Hydrogen in a lens-shaped cavity and an electric field

Hard paraboloids keep an electron to r + z < 3 and r − z < 12, with H = −½∇² − 1/r + 0.05z, in atomic units. Enclose E, the lowest level with L_z = 2, in the 3D continuum.

Bounds are rounded outwards (lower ones down, upper ones up), as are the least and greatest ratios before they are added. Gaps come from the printed numbers.

The cavity runs from z = −6 to 1.5, so the free atom gives E ≥ −1/18 − 0.3.

With ξ = r + z, η = r − z and ψ = (x + iy)² f(ξ)g(η), r(H − ε)ψ/ψ = α(ξ) + β(η) − 1, where
  αf = −ξf″ − 3f′ + (0.0125ξ² − ½εξ)f,
  βg = −ηg″ − 3g′ + (−0.0125η² − ½εη)g.
For positive f and g that vanish at the wall, min α + min β ≥ 1 proves E ≥ ε, and max α + max β ≤ 1 proves E ≤ ε, since (H − ε)ψ/ψ then has one sign (Barta). Put ξ = 3t in f and η = 12t in g, with derivatives in t from now on. When a quotient's numerator and denominator are expanded in t^j(1 − t)^(n − j), it is a weighted mean of the ratios of their coefficients.

At ε = 0.29:
  αf = −(1/3)t f″ − f′ − (0.435t − 0.1125t²)f, and a finite α needs f″(1) = −3f′(1),
  f = (1 − t)(35 − 37t + 14t² − 2t³) = 35 − 72t + 51t² − 16t³ + 2t⁴,
  α = (72 − 79.225t + 36.0325t² − 10.2525t³ + 2.445t⁴ − 0.225t⁵)/(35 − 37t + 14t² − 2t³),
  with ratios 72/35 ≈ 2.0571, 280.775/138 ≈ 2.0346, 439.1325/216 ≈ 2.0330, 342.495/168 ≈ 2.0387, 133.1375/65 ≈ 2.0483, 20.775/10 ≈ 2.0775.
  βg = −(1/12)t g″ − 0.25g′ − (1.74t + 1.8t²)g, and a finite β needs g″(1) = −3g′(1),
  g = (1 − t)(1 + 4t + 4t² + 5t³ − 17t⁴ + 7t⁵) = 1 + 3t + t³ − 22t⁴ + 24t⁵ − 7t⁶,
  β = (−0.75 − 2.49t − 10.76t² + 27.84t³ − 43.9t⁴ + 20.58t⁵ + 18.42t⁶ − 12.6t⁷)/(1 + 4t + 4t² + 5t³ − 17t⁴ + 7t⁵),
  with ratios −0.75/1 ≈ −0.7500, −7.74/11 ≈ −0.7036, −41.45/49 ≈ −0.8459, −89.56/120 ≈ −0.7463, −116.19/158 ≈ −0.7354, −104.78/107 ≈ −0.9793, −34.75/34 ≈ −1.0221, −3.66/4 ≈ −0.9150.
Since 2.033 − 1.023 > 1, E ≥ 0.29.

At ε = 0.37:
  αf = −(1/3)t f″ − f′ − (0.555t − 0.1125t²)f,
  f = (1 − t)(7 − 7t + 2t²) = 7 − 14t + 9t² − 2t³,
  α = (14 − 13.885t + 4.6725t² − 1.8975t³ + 0.225t⁴)/(7 − 7t + 2t²),
  with ratios 14/7 ≈ 2.000, 42.115/21 ≈ 2.005, 47.0175/23 ≈ 2.044, 21.7925/11 ≈ 1.981, 3.115/2 ≈ 1.558.
  3βg = −0.25t g″ − 0.75g′ − (6.66t + 5.4t²)g,
  g = (1 − t)(1 + 6t + 11t² + 6t³ − 9t⁴ − 20t⁵ + 13t⁶) = 1 + 5t + 5t² − 5t³ − 15t⁴ − 11t⁵ + 33t⁶ − 13t⁷,
  β = (−3.75 − 20.41t − 40.36t² − 10.66t³ + 91.89t⁴ − 177.21t⁵ + 181.8t⁶ + 21.42t⁷ − 70.2t⁸)/[3(1 + 6t + 11t² + 6t³ − 9t⁴ − 20t⁵ + 13t⁶)],
  with ratios −3.75/3 ≈ −1.250, −50.41/42 ≈ −1.200, −288.23/243 ≈ −1.186, −891.43/762 ≈ −1.170, −1543.66/1398 ≈ −1.104, −1647.8/1470 ≈ −1.121, −1044.1/834 ≈ −1.252, −247.38/228 ≈ −1.085, −27.48/24 ≈ −1.145.
Since 2.05 − 1.08 < 1, E ≤ 0.37.

Polynomials fitted to flatten α and β do better, and are checked exactly. Numerical solutions guide the fits and each ε. The ranges are taken at ε ≈ E, and gaps are relative to the rise 0.387 above the free level. Degree 2 gave no enclosure.
degree | range of α | range of β | lower | upper | relative gap | seconds
3 | 0.11 | 1.2 | 0.13 | 0.66 | 1.4 | 0.2
4 | 0.013 | 0.49 | 0.29 | 0.44 | 0.39 | 0.1
6 | 7.0e-5 | 0.051 | 0.325 | 0.340 | 0.039 | 0.1
8 | 4.1e-7 | 0.0044 | 0.3313 | 0.3325 | 0.0031 | 0.1
11 | 3.4e-11 | 2.1e-5 | 0.3318911 | 0.3318964 | 1.4e-5 | 0.1
15 | 6.1e-15 | 9.0e-9 | 0.3318937539 | 0.3318937562 | 5.9e-9 | 0.2
α and β approach the separation constants 2.015 and −1.015 (uncertified).

Varying the coefficient of z:
coefficient of z | lower | upper
−0.05 | 0.629918 | 0.629919
0 | 0.485905 | 0.485906
0.05 | 0.331893 | 0.331894
0.1 | 0.169354 | 0.169356
E is concave in that coefficient, so at 0.05 the chords give −3.26 ≤ ⟨z⟩ ≤ −3.08.